Raising a lower bound with cutting planes, one fixed square at a time: the π electrons of the cation [CH2+]C=NC with its C2–H7 bond stretched to 1.75 Å

The cation C₃H₆N⁺ (SMILES [CH2+]C=NC, with its heavy atoms numbered from the left), with its C2–H7 bond stretched from 1.09 to 1.75 Å. Bond lengths in Å: C1–C2 1.37; C2–N 1.32. We keep 2 electrons in 3 delocalized RHF/cc-pVDZ orbitals, named by their main parts, and freeze the other 28. Filled in the mean field: 1 = p(C1) + p(C2) + p(N). Empty: 2 = p(C1) − p(N), 3 = p(C1) − p(C2) + p(N).

Let a_p and b_p remove an up and a down electron from orbital p, and E_pq = a_p†a_q + b_p†b_q. Then H = Σ h_pq E_pq + ½ Σ (pq|rs) (E_pq E_rs − δ_qr E_ps) is defined by these rounded integrals, with h_pq = h_qp and (pq|rs) = (qp|rs) = (rs|pq). Any others are set to zero. That can drop small repulsion integrals, apart from their mean field, which we add to h. With that and the rounding, this H is only a model of the active space. Energies are in millihartree.
h11 = −1117, h22 = −823, h33 = −687, h12 = 25, h13 = 43, h23 = 28
(11|11) = 432, (11|22) = 370, (11|33) = 434, (22|22) = 434, (22|33) = 392, (33|33) = 461
(12|12) = 98, (13|13) = 100, (23|23) = 125
(11|12) = −25, (11|13) = −43, (11|23) = −22, (22|12) = 8, (22|13) = 52, (22|23) = 11, (33|12) = −27, (33|13) = −37, (33|23) = −25
(12|13) = −16, (12|23) = 107, (13|23) = −21

E₀ is the lowest energy of this finite-basis H for N↑ = 1 up and N↓ = 1 down electrons. Write u_p = a_p†a_p and d_p = b_p†b_p for the occupations. ⟨H⟩ is linear in the moments, the expectation values of normal-ordered products, which make up the reduced density matrices (RDMs). As H is real, we can take the state to be real, so that a product and its adjoint have the same moment. We also average every state over exchanging up and down, so that ⟨d1⟩ = ⟨u1⟩ and so on. Minimizing ⟨H⟩ over all values of the moments that meet a chosen set of necessary conditions is a semidefinite program, and gives a lower bound (the variational 2-RDM method, or bootstrap).

The N-representability conditions that we impose are:
- Sum rules: ⟨(N↑ − 1)X⟩ = ⟨(N↓ − 1)X⟩ = 0, where X is 1, a_p†a_q or b_p†b_q.
- Box bounds: a product of occupations has a moment between 0 and 1, and any other moment is within ±0.5.
- ⟨A†A⟩ ≥ 0 for each single operator A that is a product of one or two creators or annihilators.
- The square O†O has ⟨O†O⟩ ≥ 0 for every real combination O of the operators in a chosen basis, so that their moment matrix ⟨A†B⟩ is positive semidefinite. It has a block for each way of changing N↑ and N↓, up to exchanging them: a†a (with b†b and 1), a†b, aa, ba, a†a†, a†b†, a and a†. Complete blocks give the P (pair), Q (hole pair) and G (particle–hole) conditions. With only two electrons, P alone would already be exact.

This H is small enough to diagonalize, so we do that first. To make a trial state, we take the main kets of the exact lowest state, and optimize and round their amplitudes. This trial state, which we don't normalize, gives an upper bound. In its kets, pq creates the singlet pair a_p†b_q† + a_q†b_p†, and pp creates a_p†b_p†.
ψ = 100|11⟩ − 16|22⟩ − 9|33⟩ + 3|13⟩ + 3|23⟩
Its energy is U ≈ −1827.012, and its correlation energy, counted from its first ket, is 25. The orbitals hold 1.93, 0.05 and 0.02 electrons. By the gap we mean U minus the lower bound, and by a gain or loss a rise or fall of the lower bound. We also solve with complete blocks beforehand, and use that bound and E₀ to judge our progress and decide when to stop.

We start with an empty basis. The bound is then −3380.

Instead of enlarging the basis, we now add cutting planes: single conditions ⟨O†O⟩ ≥ 0, in which O has up to 5 terms with fixed coefficients. The problem is then a linear program. The most violated cut on a few operators is the lowest eigenvector of their moment matrix at the minimizer. We also try 1 − θ times that matrix plus θ times the trial state's, which favours an O that nearly annihilates ψ. The eigenvectors are scaled and rounded to integers.

If the square averages to −v at the minimizer and to s in ψ, then moving the minimizer a fraction v/(v + s) of the way to ψ satisfies the cut. So its gain has the ceiling gap × v/(v + s). At each step we search all the operators, in the basis or not, for small sets that give a violated cut, and shortlist up to ten by cheap estimates that use ψ. We make their cuts for θ = 0, 0.5, 0.8 and 0.95, and discard any that the minimizer satisfies. We try the rest by solving again, and keep the best. Those that we show or work through are picked afterwards: the winner, and a random sample that favours cuts from the same set. Choices are made before rounding, and ties or very near ties are broken arbitrarily. Gains, losses and computed bounds follow from the rounded gaps, so a very small gain or loss shows as zero. Moments, matrix entries, weights and other diagnostics are each rounded from unrounded values, so they can disagree in the last digits, or show as zero when small. Numbers are computed in floating point unless they are called proved. Proved bounds are rounded outwards, and the windows between them come from the printed numbers, as do percentages. By the minimizer we mean the optimal moments, taken near their analytic centre if they aren't unique.

The dual solution is a certificate: it writes ⟨H⟩ as the bound plus nonnegative terms, such as weighted squares. A term's slack is its value in ψ, so the slacks add up to the gap and show where the bound, or ψ, falls short. In a tight certificate, an operator's square can therefore have a large weight only if the operator nearly annihilates ψ. A certificate's split into squares isn't unique, so squares that we quote in different places can come from different splits.

Step 1. The gap is 1553. We try 12 cuts, and show 4.
Terms with most slack, taking at most one from each block: 428(0.5 + ⟨a1†b2†b3a2⟩) has 214; 428(0.5 + ⟨a1†b3†b2a2⟩) has 212; 364(0.5 + ⟨d2a1†a3⟩) has 182.
The minimizer has ⟨a1†b2†b3a2⟩ = −0.5 (0.00 in ψ; coefficient 428 in ⟨H⟩, counting every term with this moment) and ⟨d2a1†a3⟩ = −0.5 (0.00 in ψ; coefficient 208 in ⟨H⟩). For A = b2a1, B = b1a2, C = b3a2 and D = b2a3,
⟨A†A⟩ = ⟨u1d2⟩ = 0
⟨A†B⟩ = ⟨a1†b2†b1a2⟩ = −0.5, ⟨B†B⟩ = ⟨u1d2⟩ = 0
⟨A†C⟩ = ⟨a1†b2†b3a2⟩ = −0.5, ⟨B†C⟩ = ⟨d2a1†a3⟩ = −0.5, ⟨C†C⟩ = ⟨u2d3⟩ = 0
⟨A†D⟩ = ⟨d2a1†a3⟩ = −0.5, ⟨B†D⟩ = ⟨a1†b2†b3a2⟩ = −0.5, ⟨C†D⟩ = ⟨a2†b3†b2a3⟩ = −0.5, ⟨D†D⟩ = ⟨u2d3⟩ = 0
In ψ, these entries are 0; 0, 0; 0, 0, 0.00; 0, 0, 0.00, 0.00.
θ | O | ⟨O†O⟩ | in ψ | ceiling | gain
0 | A + B + C + D | −6.0 | <0.01 | 1553 | 576
0 | a1†b1 + a1†b3 − a2†b2 + a3†b2 | −7.0 | 0.02 | 1549 | 244
0.5 | b2a1 + b1a2 + b3a2 + b2a3 − b3a3 | −10 | <0.1 | 1553 | 286
0.95 | b2a1 + b3a2 | −1.0 | <0.01 | 1553 | 214
We keep the square of b2a1 + b1a2 + b3a2 + b2a3. Since b2a3 takes an electron from the nearly empty orbital 3, it nearly annihilates ψ, and its square averages to only 0.0009 there.

Step 2. The gap is 977. We try 12 cuts, and show 5.
The minimizer has ⟨a1†b3†b2a2⟩ = −0.5 (0.00 in ψ; coefficient 428 in ⟨H⟩) and ⟨a1†b3†b1a3⟩ = −0.5 (0.00 in ψ; coefficient 200 in ⟨H⟩). For A = b3a1, B = b2a2 and C = b1a3,
⟨A†A⟩ = ⟨u1d3⟩ = 0
⟨A†B⟩ = ⟨a1†b3†b2a2⟩ = −0.5, ⟨B†B⟩ = ⟨u2d2⟩ = 0
⟨A†C⟩ = ⟨a1†b3†b1a3⟩ = −0.5, ⟨B†C⟩ = ⟨a1†b3†b2a2⟩ = −0.5, ⟨C†C⟩ = ⟨u1d3⟩ = 0
In ψ, these entries are 0.00; −0.005, 0.02; 0.00, 0.00, 0.00.
θ | O | ⟨O†O⟩ | in ψ | ceiling | gain
0 | A + B + C | −3.0 | 0.01 | 974 | 307
0.95 | a2†a3 + a3†a2 + d2 + b2†b3 | −5.0 | 0.07 | 964 | 111
0.95 | a1†b2 − a2†b2 + a3†b2 + a3†b3 | −7.0 | 0.03 | 973 | 135
0.95 | a1†b2 − a2†b3 | −1.0 | 0.02 | 958 | 214
0 | b3a1 + b2a2 + b1a3 + b3a3 | −6.0 | 0.03 | 972 | 224
We keep the square of b3a1 + b2a2 + b1a3. Since b1a3 takes an electron from the nearly empty orbital 3, it nearly annihilates ψ, and its square averages to only 0.0009 there.

Step 3. The gap is 670. We try 10 cuts, and show 5.
Terms with most slack: 250(0.5 + ⟨a2†b2†b3a3⟩) has 128; 200(0.5 + ⟨a1†b1†b3a3⟩) has 83.
The minimizer has ⟨a2†b2†b3a3⟩ = −0.5 (0.01 in ψ; coefficient 250 in ⟨H⟩). For A = a3†a2 and B = b2†b3,
⟨A†A⟩ = ⟨u2⟩ − ⟨u2u3⟩ = 0
⟨A†B⟩ = ⟨a2†b2†b3a3⟩ = −0.5, ⟨B†B⟩ = ⟨u3⟩ − ⟨u2u3⟩ = 0
In ψ, these entries are 0.03; 0.01, 0.01.
θ | O | ⟨O†O⟩ | in ψ | ceiling | gain
0 | A + B | −1.0 | 0.06 | 632 | 125
0.5 | a2†a3 + b3†b2 | −1.0 | 0.06 | 632 | 125
0.8 | a3†a2 + d2 + b2†b3 | −3.0 | 0.06 | 657 | 90
0 | a1†b2 − a2†b2 + a3†b2 + a3†b3 | −7.0 | 0.03 | 667 | 135
0 | a2†b3 − a3†b2 | −1.0 | 0.06 | 632 | 125
We keep the square of a1†b2 − a2†b2 + a3†b2 + a3†b3.

Step 4. The gap is 535. We try 7 cuts, and show 4.
The minimizer has ⟨a1†a3⟩ = −0.5 (0.03 in ψ; coefficient 172 in ⟨H⟩) and ⟨d1a1†a3⟩ = 0.5 (0.03 in ψ; coefficient −172 in ⟨H⟩). For A = a1†b1 and B = a1†b3,
⟨A†A⟩ = ⟨u1⟩ − ⟨u1d1⟩ = 0
⟨A†B⟩ = ⟨a1†a3⟩ − ⟨d1a1†a3⟩ = −1, ⟨B†B⟩ = ⟨u3⟩ − ⟨u1d3⟩ = 0
In ψ, these entries are 0.00; 0.00, 0.01.
θ | O | ⟨O†O⟩ | in ψ | ceiling | gain
0 | A + B | −2.0 | <0.01 | 535 | 24
0 | a2†a3 + b3†b2 | −1.0 | 0.06 | 505 | 125
0 | a3†a2 + b2†b3 | −1.0 | 0.06 | 505 | 125
0 | a1†b1 + a1†b3 + a3†b2 | −4.0 | 0.03 | 531 | 71
We keep the square of a2†a3 + b3†b2.

Step 5. The gap is 410. We try 20 cuts, and show 6.
The minimizer has ⟨a1†b1†b3a3⟩ = −0.5 (−0.09 in ψ; coefficient 200 in ⟨H⟩). For A = a1†b3 and B = a3†b1,
⟨A†A⟩ = ⟨u3⟩ − ⟨u1d3⟩ = 0
⟨A†B⟩ = −⟨a1†b1†b3a3⟩ = 0.5, ⟨B†B⟩ = ⟨u1⟩ − ⟨u1d3⟩ = 1
In ψ, these entries are 0.0087; 0.087, 0.964.
θ | O | ⟨O†O⟩ | in ψ | ceiling | gain
0 | 2A − B | −1.0 | 0.65 | 248 | 50
0.5 | 3A − B | −2.0 | 0.52 | 325 | 67
0.8 | 5A − B | −4.0 | 0.31 | 381 | 80
0.95 | 8A − B | −7.0 | 0.13 | 403 | 85
0.95 | a1†b1 + a1†b3 | −2.0 | <0.01 | 410 | 24
0.95 | 5 a1†b1† + a2†b2† | −4.0 | 0.29 | 382 | 47
We keep the square of 8 a1†b3 − a3†b1. To see why a1†b3 and a3†b1 go together, note that a1†b3|33⟩ = −a3†b1|11⟩. These kets have amplitudes −9 and 100 in ψ, so they cancel in a1†b3 − 0.09 a3†b1. Its square averages to 0.00087 in ψ, against 0.0087 for a1†b3 alone.

Step 6. The gap is 325. We try 19 cuts, and show 5.
Terms with most slack: 196(0.5 + ⟨a1†b1†b2a2⟩) has 68; 84(0.5 − ⟨a1†b2†b3a3⟩) has 42.
The minimizer has ⟨a1†a3⟩ = −0.5 (0.03 in ψ; coefficient 172 in ⟨H⟩) and ⟨a1†b2†b1a3⟩ = 0.5 (0.00 in ψ; coefficient −64 in ⟨H⟩). For A = a1†b1, B = a1†b3 and C = a3†b2,
⟨A†A⟩ = ⟨u1⟩ − ⟨u1d1⟩ = 0
⟨A†B⟩ = ⟨a1†a3⟩ − ⟨d1a1†a3⟩ = −1, ⟨B†B⟩ = ⟨u3⟩ − ⟨u1d3⟩ = 0.11
⟨A†C⟩ = −⟨a1†b2†b1a3⟩ = −0.5, ⟨B†C⟩ = −⟨a1†b2†b3a3⟩ = −0.5, ⟨C†C⟩ = ⟨u2⟩ − ⟨u2d3⟩ = 0
In ψ, these entries are 0.00; 0.00, 0.01; 0, 0, 0.02.
θ | O | ⟨O†O⟩ | in ψ | ceiling | gain
0 | A + B + C | −3.9 | 0.03 | 323 | 67
0.95 | 2A + 2B + C | −12 | <0.1 | 325 | 37
0.8 | u1 + a1†a3 − d1 − b2†b3 − b3†b2 | −5.8 | 0.04 | 323 | 57
0.8 | a1†b1 + a1†b3 | −1.9 | <0.01 | 325 | 23
0.5 | b1a2 − b3a3 | −0.89 | 0.008 | 322 | 37
We keep the square of a1†b1 + a1†b3 + a3†b2.

Step 7. The gap is 257.7. We try 14 cuts, and show 8.
The minimizer has ⟨d2a1†a2⟩ = −0.5 (0.00 in ψ; coefficient 32 in ⟨H⟩). For A = b2a1 and B = b2a2,
⟨A†A⟩ = ⟨u1d2⟩ = 0
⟨A†B⟩ = ⟨d2a1†a2⟩ = −0.5, ⟨B†B⟩ = ⟨u2d2⟩ = 0
In ψ, these entries are 0; 0, 0.02.
θ | O | ⟨O†O⟩ | in ψ | ceiling | gain
0 | A + B | −1.0 | 0.02 | 253 | 20.3
0.95 | 2A + B | −2.0 | 0.02 | 255 | 8.4
0.5 | a1†a2 − a3†a2 − b1†b2 + b3†b2 − d3 | −5.9 | 0.12 | 253 | 17.2
0 | a1†b1 − a1†b2 − a1†b3 + a2†b2 | −4.9 | 0.02 | 257 | 19.7
0.5 | a1†b2 + a1†b3 − a2†b2 | −2.9 | 0.02 | 256 | 41.8
0.5 | 3 a1†b2 − a2†b1 | −2.1 | 0.27 | 228 | 44.7
0.5 | 3 b2a2 + b1a1 | −2.1 | 0.26 | 229 | 68.7
0.5 | b3a1 − b3a2 − b3a3 | −2.9 | 0.01 | 257 | 13.4
We keep the square of 3 b2a2 + b1a1. Note that b2a2|22⟩ = b1a1|11⟩. These kets have amplitudes −16 and 100 in ψ, so they cancel in b2a2 + 0.16 b1a1. Its square averages to 0 in ψ, against 0.025 for b2a2 alone.

Step 8. The gap is 189.0. We try 9 cuts, and show 4.
Terms with most slack: 64(0.5 − ⟨a1†b1†b3a2⟩) has 30; 54(0.5 − ⟨d1a2†a3⟩) has 27.
The minimizer has ⟨d1a2†a3⟩ = 0.5 (0.00 in ψ; coefficient −88 in ⟨H⟩) and ⟨d2a1†a2⟩ = −0.5 (0.00 in ψ; coefficient 32 in ⟨H⟩). For A = a1†b2, B = a1†b3 and C = a2†b2,
⟨A†A⟩ = ⟨u2⟩ − ⟨u1d2⟩ = 0.26
⟨A†B⟩ = ⟨a2†a3⟩ − ⟨d1a2†a3⟩ = −0.63, ⟨B†B⟩ = ⟨u3⟩ − ⟨u1d3⟩ = 0.12
⟨A†C⟩ = −⟨d2a1†a2⟩ = 0.5, ⟨B†C⟩ = −⟨a1†b2†b3a2⟩ = 0.5, ⟨C†C⟩ = ⟨u2⟩ − ⟨u2d2⟩ = 0
In ψ, these entries are 0.03; −0.01, 0.01; 0, 0, 0.00.
θ | O | ⟨O†O⟩ | in ψ | ceiling | gain
0 | A + B − C | −2.9 | 0.02 | 188 | 38.0
0.5 | b2a1 − b3a1 | −1.0 | <0.01 | 189 | 27.0
0.95 | b3a1 − b3a2 − b3a3 | −2.9 | 0.01 | 188 | 13.3
0 | b1a2 − b1a3 | −1.0 | <0.01 | 189 | 27.0
We keep the square of a1†b2 + a1†b3 − a2†b2.

Step 9. The gap is 151.0. We try 11 cuts, and show 7.
The minimizer has ⟨d3a1†a3⟩ = 0.5 (0.00 in ψ; coefficient −148 in ⟨H⟩) and ⟨a1†b3†b2a3⟩ = 0.5 (0.00 in ψ; coefficient −84 in ⟨H⟩). For A = a1†b3, B = a2†b1 and C = a3†b3,
⟨A†A⟩ = ⟨u3⟩ − ⟨u1d3⟩ = 0.12
⟨A†B⟩ = −⟨a1†b1†b3a2⟩ = −0.5, ⟨B†B⟩ = ⟨u1⟩ − ⟨u1d2⟩ = 0.62
⟨A†C⟩ = −⟨d3a1†a3⟩ = −0.5, ⟨B†C⟩ = −⟨a1†b3†b2a3⟩ = −0.5, ⟨C†C⟩ = ⟨u3⟩ − ⟨u3d3⟩ = 0
In ψ, these entries are 0.0087; −0.03, 0.965; 0.0026, 0.00, 0.0017.
θ | O | ⟨O†O⟩ | in ψ | ceiling | gain
0 | A + B + C | −2.3 | 0.92 | 108 | 20.8
0.5 | 2A + 2C + B | −6.9 | 0.91 | 133 | 32.0
0.8 | 3A + 3C + B | −13 | 0.9 | 141 | 32.1
0.95 | 9C + 7A + B | −73 | 1.4 | 148 | 27.0
0.5 | u2 − a2†a3 − d2 + b2†b3 | −3.9 | 0.03 | 150 | 12.5
0.95 | a1†b3 + a3†b3 | −0.88 | 0.016 | 148 | 18.9
0.95 | a2†b2 − a2†b3 | −1.5 | 0.01 | 150 | 15.0
We keep the square of 3 a1†b3 + 3 a3†b3 + a2†b1.

Step 10. The gap is 118.9. We try 15 cuts, and show 6.
Terms with most slack: 46(0.5 − ⟨a1†b1†b3a2⟩) has 22; 39(0.5 − ⟨a2†a3⟩) has 20.
The minimizer has ⟨a2†a3⟩ = 0.5 (−0.01 in ψ; coefficient 112 in ⟨H⟩) and ⟨a1†b1†b3a2⟩ = 0.5 (0.03 in ψ; coefficient −64 in ⟨H⟩). For A = a1†a2, B = a1†a3 and C = b3†b1,
⟨A†A⟩ = ⟨u2⟩ − ⟨u1u2⟩ = 0.26
⟨A†B⟩ = ⟨a2†a3⟩ − ⟨u1a2†a3⟩ = 0.5, ⟨B†B⟩ = ⟨u3⟩ − ⟨u1u3⟩ = 0.12
⟨A†C⟩ = ⟨a1†b1†b3a2⟩ = 0.5, ⟨B†C⟩ = ⟨a1†b1†b3a3⟩ = −0.5, ⟨C†C⟩ = ⟨u1⟩ − ⟨u1u3⟩ = 0.62
In ψ, these entries are 0.026; −0.007, 0.01; 0.03, −0.087, 0.965.
θ | O | ⟨O†O⟩ | in ψ | ceiling | gain
0 | A − B − C | −2.0 | 0.78 | 86 | 34.1
0.5 | 2A − 2B − C | −5.9 | 0.70 | 106 | 31.6
0.8 | 3B − 2A + C | −8.3 | 0.60 | 111 | 29.9
0.95 | 6B − 3A + C | −20 | 0.6 | 115 | 23.3
0.95 | 5 a1†a3 − 4 b1†b3 − 3 a1†a2 + b3†b1 | −47 | 0.7 | 117 | 19.1
0 | u2 − a2†a3 | −0.62 | 0.050 | 110 | 13.1
We keep the square of a1†a2 − a1†a3 − b3†b1.

Step 11. The gap is 84.8. We try 6 cuts, and show 4.
Terms with most slack: the square of a1†a2 − a1†a3 − b3†b1 with weight 22 has 17; 20(0.5 + ⟨a1†b2†b1a3⟩) has 10; 24(0.5 + ⟨a1†b1†b2a2⟩) has 8.
The minimizer has ⟨a1†b2†b1a3⟩ = −0.5 (0.00 in ψ; coefficient −64 in ⟨H⟩). For A = b2a1 and B = b1a3,
⟨A†A⟩ = ⟨u1d2⟩ = 0
⟨A†B⟩ = ⟨a1†b2†b1a3⟩ = −0.5, ⟨B†B⟩ = ⟨u1d3⟩ = 0
In ψ, these entries are 0; 0, 0.00.
θ | O | ⟨O†O⟩ | in ψ | ceiling | gain
0 | A + B | −1.0 | <0.01 | 85 | 10.0
0.8 | a1†a3 − b1†b3 | −1.0 | 0.02 | 83 | 7.0
0 | a1†b1 + a3†b3 | −1.0 | <0.01 | 85 | 7.0
0.95 | b3a1 − b1a3 | −1.0 | 0 | 85 | 7.0
We keep the square of b2a1 + b1a3.

Steps 12 to 20, showing only what we keep:
step | gap | θ | O | ⟨O†O⟩ | in ψ | ceiling | gain
12 | 74.8 | 0 | a1†a2 − u3 + b1†b2 + b2†b3 | −3.1 | 0.06 | 73 | 12.5
13 | 62.3 | 0 | a1†a3 − b1†b3 | −1.0 | 0.02 | 61 | 5.0
14 | 57.3 | 0 | a1†b1 − a2†b2 | −1.0 | <0.01 | 57 | 3.0
15 | 54.3 | 0 | 2 a2†a3 + b3†b2 | −0.25 | 0.12 | 37 | 8.1
16 | 46.2 | 0 | 2 a1†a3 + 2 b2†b3 + a3†a2 + b3†b1 | −5.9 | 0.78 | 41 | 2.4
17 | 43.8 | 0.8 | 3 b2a2 + 3 b3a3 + b1a1 | −5.1 | 0.06 | 43 | 5.9
18 | 37.9 | 0 | 5 a1†b2 − a2†b1 | −0.67 | 0.061 | 35 | 5.1
19 | 32.8 | 0 | 2 a1†a2 − 2 a1†a3 + b2†b1 | −2.2 | 0.43 | 27.4 | 7.4
20 | 25.38 | 0.95 | 15 b3a2 − b1a1 | −14 | 0.3 | 24.8 | 10.28

With 20 cuts, the bound is −1842.11 and the gap is 15.10. We stop here to keep the program small. These are the cuts' weights in the final certificate, and what each is now worth:
step | gain when added | weight now | loss if removed now
1 | 576 | 91 | 455
2 | 307 | 105 | 310
3 | 135 | 34 | 163.4
4 | 125 | 0 | 0.00
5 | 85 | 7.2 | 49.3
6 | 67 | 42 | 133.5
7 | 68.7 | 0 | 0.00
8 | 38.0 | 32 | 98.2
9 | 32.1 | 3.3 | 36.6
10 | 34.1 | 0 | 0.00
11 | 10.0 | 10 | 10.00
12 | 12.5 | 4.0 | 7.51
13 | 5.0 | 5.0 | 5.00
14 | 3.0 | 3.0 | 3.00
15 | 8.1 | 0.22 | 0.00
16 | 2.4 | 0.40 | 1.70
17 | 5.9 | 14 | 28.7
18 | 5.1 | 9.1 | 6.08
19 | 7.4 | 5.5 | 17.7
20 | 10.28 | 0.73 | 10.28
Putting the cuts' terms into the basis instead (28 more operators), so that the solver can choose the coefficients, leaves a gap of 0.053.

For comparison, we can always take the most violated cut that we find, with θ = 0. That gives these cuts and gaps: b2a1 + b1a2 + b3a2 + b2a3 − b3a3 → 1267; a1†b2† − a1†b3† + a2†b1† − a3†b1† → 1131; b2a1 + b3a1 + b2a2 + b1a3 + b3a3 → 881; a1†b3 + a2†b1 − a2†b2 − a3†b2 + a3†b3 → 727; a1†b2† − a1†b3† − a2†b1† + a3†b1† → 615; b3a1 + b2a2 + b3a2 + b1a3 + b2a3 → 567; a1†a2 + a1†a3 − b1†b2 − b1†b3 → 553; a1†b2 + a1†b3 − a2†b1 − a3†b1 → 509; a1†b2 + a1†b3 − a2†b3 + a3†b3 → 458; a1†b3 + a2†b3 − a3†b1 − a3†b2 → 382. After as many cuts, the search above had 84.8.

Completing every block, which gives all of P, Q and G, would leave a gap of 0.053. Adding the T1 and T2 conditions as well, ⟨O†O + OO†⟩ ≥ 0 for every cubic O, would leave 0.053.

For a proof in whole numbers, we take the conditions that we chose, and leave out operators or split blocks wherever that loses little. We then search for whole numbers near their sum-of-squares certificate for 4⟨H⟩, by lattice reduction and simulated annealing, having found nothing good enough for ⟨H⟩ or 2⟨H⟩.

Single squares, with |O|² = O†O: 20|a1†a3 − b1†b3|² + 16|a1†a2 − u3 + b1†b2 + b2†b3|² + |2 a1†a3 + 2 b2†b3 + a3†a2 + b3†b1|² + 22|2 a1†a2 − 2 a1†a3 + b2†b1|² + 136|a1†b2 − a2†b2 + a3†b2 + a3†b3|² + 168|a1†b1 + a1†b3 + a3†b2|² + 29|8 a1†b3 − a3†b1|² + 36|5 a1†b2 − a2†b1|² + 128|a1†b2 + a1†b3 − a2†b2|² + 13|3 a1†b3 + 3 a3†b3 + a2†b1|² + 12|a1†b1 − a2†b2|² + 364|b2a1 + b1a2 + b3a2 + b2a3|² + 420|b3a1 + b2a2 + b1a3|² + 40|b2a1 + b1a3|² + 55|3 b2a2 + 3 b3a3 + b1a1|² + 3|15 b3a2 − b1a1|²
Sum rules: (N↑ − 1)(−7367 − 32162 u1 − 64 a1†a2 − 880 a1†a3 − 32813 u2 − 272 a2†a3 − 32329 u3 + 1850 d1 − 400 b1†b2 − 352 b1†b3 + 1097 d2 − 96 b2†b3 + 940 d3)
Subtract the averages of all these from 4⟨H⟩. For example, these coefficients of 4⟨H⟩ split as follows:
⟨a1†a3⟩: 688 = 336 (single squares) + 352 (sum rules)
⟨a2†a3⟩: 448 = 352 (single squares) + 96 (sum rules)
⟨d1a1†a3⟩: −688 = −336 (single squares) − 352 (sum rules)
⟨a1†b1†b2a2⟩: 784 = 778 (single squares) + 6 (remainder)
⟨a1†b3†b2a2⟩: 1712 = 1712 (single squares)
⟨a1†b1†b3a2⟩: −256 = −256 (single squares)
⟨a1†b1†b3a3⟩: 800 = 798 (single squares) + 2 (remainder)
⟨a2†b2†b3a3⟩: 1000 = 994 (single squares) + 6 (remainder)
The remainder is −7367 + 15⟨u2⟩ + 121⟨u3⟩ + 67293⟨u1u2⟩ + 67296⟨u1u3⟩ + 458⟨u1d2⟩ + 2100⟨u1d3⟩ + 67299⟨u2u3⟩ + 662⟨u3d3⟩ − 6⟨d3a1†a3⟩ + 6⟨a1†b1†b2a2⟩ + 4⟨a1†b3†b2a3⟩ + 2⟨a1†b1†b3a3⟩ + 6⟨a2†b2†b3a3⟩, which by the box bounds is at least −7379.
So E₀ ≥ −7379/4. The computed bound was −1842.11, so this shorter proof gives up 2.64.

With the trial state, we have proved −1844.75 ≤ E₀ ≤ −1827.01, a window of 17.74, or 71% of ψ's correlation energy. Our earlier diagonalization gave E₀ ≈ −1827.06, so the lower bound is off by 17.69 and the upper by 0.05.